Building the Kantorovich potential of three electrons on 6 sites of a triangular lattice

A finite lattice model has three electrons, at most one per site. Along two unit vectors at 60°, the sites are A (2,0), B (0,1), C (1,1), D (2,1), E (0,2), F (1,2):

     A
  B C D
   E F

The Coulomb pair energy 100/r is rounded to w = 100, 58, 50 at squared distances r² = 1, 3, 4. The mean occupations are ρ = A 0.8, B 0.4, C 0.6, D 0.4, E 0.4, F 0.4. A plan is a mixture of configurations (lists of occupied sites) with these means, and V is the least mean repulsion of any plan. No quantum state with these occupations has less.

The pair energies are
   B   C   D   E   F
A 58 100 100  50  58
B    100  50 100  58
C        100 100 100
D             58 100
E                100

Given any potential u on the sites, call a configuration's repulsion minus its sum of u its net energy. If c is the lowest of the 20 net energies, averaging gives V ≥ c + Σ u_i ρ_i. Start from the Fermi–Amaldi potential, 2/3 of Σ_{j≠i} w_ij ρ_j, rounded: u = A 111, B 126, C 160, D 149, E 135, F 140. The lowest is BDF, with c = 208 − 126 − 149 − 140 = −207, so V ≥ −207 + 404.8 = 197.8.

If every lowest configuration has at most k electrons in a set S, but ρ(S) > k, raising u on S by δ gains δ(ρ(S) − k), until a fuller configuration ties. Each step scans many sets for an S with a large gain. It lists the configurations that are lowest, then one that ties with them soonest and its present net energy.
1. S = ACD has ρ = 1.8 but gets 1 from BDF. ADE has 2 there, at 208 − 111 − 149 − 135 = −187, so δ = 20. Now u = (131, 126, 180, 169, 135, 140), c = −227, V ≥ 213.8.
2. S = AC has ρ = 1.4 but gets at most 1 from ADE, BDF. ACE has 2 there, at 250 − 131 − 180 − 135 = −196, so δ = 31. Now u = (162, 126, 211, 169, 135, 140), c = −258, V ≥ 226.2.
3. S = BF has ρ = 0.8 but gets none from ACE, ADE. ABF has 2 there, at 174 − 162 − 126 − 140 = −254, so δ = 4/2 = 2. Now u = (162, 128, 211, 169, 135, 142), c = −258, V ≥ 227.8.
4. S = ACDF has ρ = 2.2 but gets 2 from ABF, ACE, ADE, BCD. ACF has 3 there, at 258 − 162 − 211 − 142 = −257, so δ = 1. Now u = (163, 128, 212, 170, 135, 143), c = −260, V ≥ 228.

The lowest configurations can now be mixed into ρ, and such a plan attains the bound:
probability | configuration | repulsion | sum of u
0.2 | ABF | 58 + 58 + 58 = 174 | 434
0.2 | ACE | 100 + 50 + 100 = 250 | 510
0.2 | ACF | 100 + 58 + 100 = 258 | 518
0.2 | ADE | 100 + 50 + 58 = 208 | 468
0.2 | BCD | 100 + 50 + 100 = 250 | 510
Hence V = 0.2·174 + 0.2·250 + 0.2·258 + 0.2·208 + 0.2·250 = 228, which is 75.68 below the mean field, Σ_{i<j} w_ij ρ_i ρ_j = 303.68. Relative to that 75.68, the gap was 40% initially, 19% after step 1, 2.4% after step 2 and 0.26% after step 3.

An error in the potential leaves the bound valid, at this price:
change | a lowest configuration | change in c | change in Σ u_i ρ_i | loss
u_A + 5 | ABF | −5 | 4 | 1
u_A − 5 | BCD | 0 | −4 | 4
u_C + 5 | ACE | −5 | 3 | 2
u_C − 5 | ABF | 0 | −3 | 3
u_B + 5 | ABF | −5 | 2 | 3
u_B − 5 | ACE | 0 | −2 | 2
u_D + 5 | ADE | −5 | 2 | 3
u_D − 5 | ABF | 0 | −2 | 2